Counting the bound states of the well 1/(1 + r²)⁴

In the continuum in three dimensions, H = −∇² + V(r) (ħ = 1, mass ½), with V(r) = −1000/(1 + r²)⁴. For E = 0, −200 and −400, limit the number N(ℓ) of levels below E with angular momentum ℓ, and the total Σ(2ℓ + 1)N(ℓ).

Limits and their constants are rounded outwards to the digits shown (lower ones down, upper ones up), before being turned into whole counts. The tables' limits and the percentages come from the printed numbers.

In t = ln r, N(ℓ) counts the levels of −d²/dt² − q below −λ², where λ = ℓ + ½ and q = r²(E − V). At E = 0, q = 1000r²/(1 + r²)⁴, which peaks at r ≈ 0.58. As q ≤ 105.47 ≤ 10.5², only ℓ ≤ 9 can count (Hardy). Each nodal interval needs its own share of ∫q₊^p dt, where q₊ = max(q, 0) (Bargmann for p = 1, otherwise Glaser–Martin–Grosse–Thirring):
∫q₊ dt = 500/3 ≈ 166.67, times 1/2, gives N ≤ 83.34/λ
∫q₊² dt = 250000/21 ≈ 11905, times 3/16, gives N ≤ 2233/λ³
∫q₊⁴ dt = 25000000000/273 ≈ 9.1575×10⁷, times 945/8192, gives N ≤ 10570000/λ⁷
∫√q₊ dt = 5π√10/2 ≈ 24.836, times 2/π, gives N ≤ 15.82, as V is monotonic (Calogero–Cohn)
Solvable wells in t, with y ∝ r^b, give both limits. Pöschl and Teller's c + Ay/(1 + y)² has ⌈(√(A + b²/4) − 2√(λ² − c))/b − ½⌉ levels. A negative count means none. Interval arithmetic proves:
(a) Aimed at ℓ = 6, y = (r/0.55)^(3/2) allows q ≥ −119.73 + 880y/(1 + y)², so N ≥ ⌈19.282 − 4√(λ² + 119.73)/3⌉.
(b) Aimed at ℓ = 0, y = (r/0.48)^(5/2) allows q ≥ −3.76 + 372y/(1 + y)², so N ≥ ⌈7.231 − 4√(λ² + 3.76)/5⌉.
(c) Aimed at ℓ = 6, y = (r/0.55)³ allows q ≤ 19.9 + 372y/(1 + y)², so N ≤ ⌈5.949 − 2√(λ² − 19.9)/3⌉ for λ² > 19.9.
(d) Aimed at ℓ = 0, y = (r/0.45)^(5/2) allows q ≤ 0.22 + 600y/(1 + y)², so N ≤ ⌈9.311 − 4√(λ² − 0.22)/5⌉.
The table has the three integral limits that depend on λ, which are to be rounded down, and the lettered ones, which are to be rounded up. Then come the range that all the limits prove, Calogero and Cohn's included, and the true N from a validated node count.
ℓ | p=1 | p=2 | p=4 | (a) | (b) | (c) | (d) | proved | N
0 | 166.7 | 17900 | 1360000000 | 4.67 | 5.62 | none | 9.18 | 6–10 | 8
1 | 55.6 | 662 | 619000 | 4.55 | 5.26 | none | 8.18 | 6–9 | 7
2 | 33.4 | 143 | 17400 | 4.31 | 4.69 | none | 7.35 | 5–8 | 6
3 | 23.9 | 52.1 | 1650 | 3.96 | 4.03 | none | 6.54 | 5–7 | 5
4 | 18.6 | 24.6 | 283 | 3.50 | 3.31 | 5.56 | 5.74 | 4–6 | 5
5 | 15.2 | 13.5 | 69.5 | 2.95 | 2.56 | 3.81 | 4.93 | 3–4 | 4
6 | 12.9 | 8.14 | 21.6 | 2.31 | 1.80 | 2.80 | 4.13 | 3 | 3
7 | 11.2 | 5.30 | 7.92 | 1.59 | 1.03 | 1.93 | 3.33 | 2 | 2
8 | 9.81 | 3.64 | 3.30 | 0.80 | 0.25 | 1.13 | 2.53 | 1–2 | 1
9 | 8.78 | 2.61 | 1.52 | −0.04 | −0.53 | 0.36 | 1.73 | 0–1 | 1
The total, 288, is bracketed by 6 + 18 + 25 + 35 + 36 + 33 + 39 + 30 + 17 = 239 and 10 + 27 + 40 + 49 + 54 + 44 + 39 + 30 + 34 + 19 = 346. For ℓ ≤ 9, Bargmann alone allows 1610, and all the integrals 767. Numerically, as λ rises from ½, N drops at λ ≈ 0.64, 2.01, 3.35, 4.65, 5.93, 7.19, 8.44 and 9.67. These have Σλ ≈ 41.88 and Σλ³ ≈ 2232, which are 50% and 99.96% of their Lieb–Thirring limits, 83.34 and 2233.

At E = −200, q = 200r²(5/(1 + r²)⁴ − 1), which peaks at r ≈ 0.42 and vanishes at 0.704. As q ≤ 56.85 ≤ 8.5², only ℓ ≤ 7 can count. The integrals are about 67.287, 2627.4, 5934000 and 13.480, so N ≤ 33.65/λ, 492.7/λ³, 684600/λ⁷ and 8.59.
Morse's c + A(2y − y²) has ⌈(√A − √(λ² − c))/|b| − ½⌉ levels.
(a) Aimed at ℓ = 5, y = (r/0.42)^(5/4) allows q ≥ −28.44 + 84(2y − y²), so N ≥ ⌈6.832 − 4√(λ² + 28.44)/5⌉.
(b) Aimed at ℓ = 0, y = (r/0.44)² allows q ≥ 56(2y − y²), so N ≥ ⌈3.241 − λ/2⌉.
(c) Aimed at ℓ = 5, y = (r/0.4)⁴ allows q ≤ 17.77 + 168y/(1 + y)², so N ≤ ⌈2.779 − √(λ² − 17.77)/2⌉ for λ² > 17.77.
(d) Aimed at ℓ = 0, y = (r/0.35)^(5/2) allows q ≤ 0.18 + 256y/(1 + y)², so N ≤ ⌈5.920 − 4√(λ² − 0.18)/5⌉.
ℓ | p=1 | p=2 | p=4 | (a) | (b) | (c) | (d) | proved | N
0 | 67.3 | 3950 | 87700000 | 2.54 | 2.99 | none | 5.71 | 3–6 | 4
1 | 22.5 | 146 | 40100 | 2.40 | 2.49 | none | 4.77 | 3–5 | 4
2 | 13.5 | 31.6 | 1130 | 2.12 | 1.99 | none | 3.95 | 3–4 | 3
3 | 9.62 | 11.5 | 107 | 1.72 | 1.49 | none | 3.15 | 2–4 | 2
4 | 7.48 | 5.41 | 18.4 | 1.24 | 0.99 | 1.992 | 2.34 | 2 | 2
5 | 6.12 | 2.97 | 4.50 | 0.70 | 0.49 | 1.02 | 1.54 | 1–2 | 1
6 | 5.18 | 1.80 | 1.40 | 0.10 | −0.01 | 0.31 | 0.74 | 1 | 1
7 | 4.49 | 1.17 | 0.52 | −0.54 | −0.51 | −0.32 | −0.07 | 0 | 0
The total, 87, is bracketed by 3 + 9 + 15 + 14 + 18 + 11 + 13 = 83 and 6 + 15 + 20 + 28 + 18 + 22 + 13 = 122.

At E = −400, q = 200r²(5/(1 + r²)⁴ − 2), which peaks at r ≈ 0.33 and vanishes at 0.507. As q ≤ 28.47 ≤ 5.5², only ℓ ≤ 4 can count. The integrals are about 31.351, 605.78, 340520 and 9.0186, so N ≤ 15.68/λ, 113.6/λ³, 39290/λ⁷ and 5.75.
(a) Aimed at ℓ = 3, y = (r/0.33)^(3/2) allows q ≥ −7.05 + 35(2y − y²), so N ≥ ⌈3.444 − 2√(λ² + 7.05)/3⌉.
(b) Aimed at ℓ = 0, y = (r/0.34)² allows q ≥ 28(2y − y²), so N ≥ ⌈2.145 − λ/2⌉.
(c) Aimed at ℓ = 3, y = (r/0.3)⁴ allows q ≤ 6.31 + 100y/(1 + y)², so N ≤ ⌈2.050 − √(λ² − 6.31)/2⌉ for λ² > 6.31.
(d) Aimed at ℓ = 0, y = (r/0.29)^(5/2) allows q ≤ 0.13 + 120y/(1 + y)², so N ≤ ⌈3.911 − 4√(λ² − 0.13)/5⌉.
ℓ | p=1 | p=2 | p=4 | (a) | (b) | (c) | (d) | proved | N
0 | 31.4 | 909 | 5030000 | 1.64 | 1.89 | none | 3.64 | 2–4 | 3
1 | 10.5 | 33.7 | 2300 | 1.41 | 1.39 | none | 2.75 | 2–3 | 2
2 | 6.28 | 7.28 | 64.4 | 1.01 | 0.89 | none | 1.94 | 2 | 2
3 | 4.48 | 2.65 | 6.11 | 0.51 | 0.39 | 0.84 | 1.13 | 1 | 1
4 | 3.49 | 1.25 | 1.06 | −0.04 | −0.11 | 0.19 | 0.33 | 0–1 | 0
The total, 26, is bracketed by 2 + 6 + 10 + 7 = 25 and 4 + 9 + 10 + 7 + 9 = 39.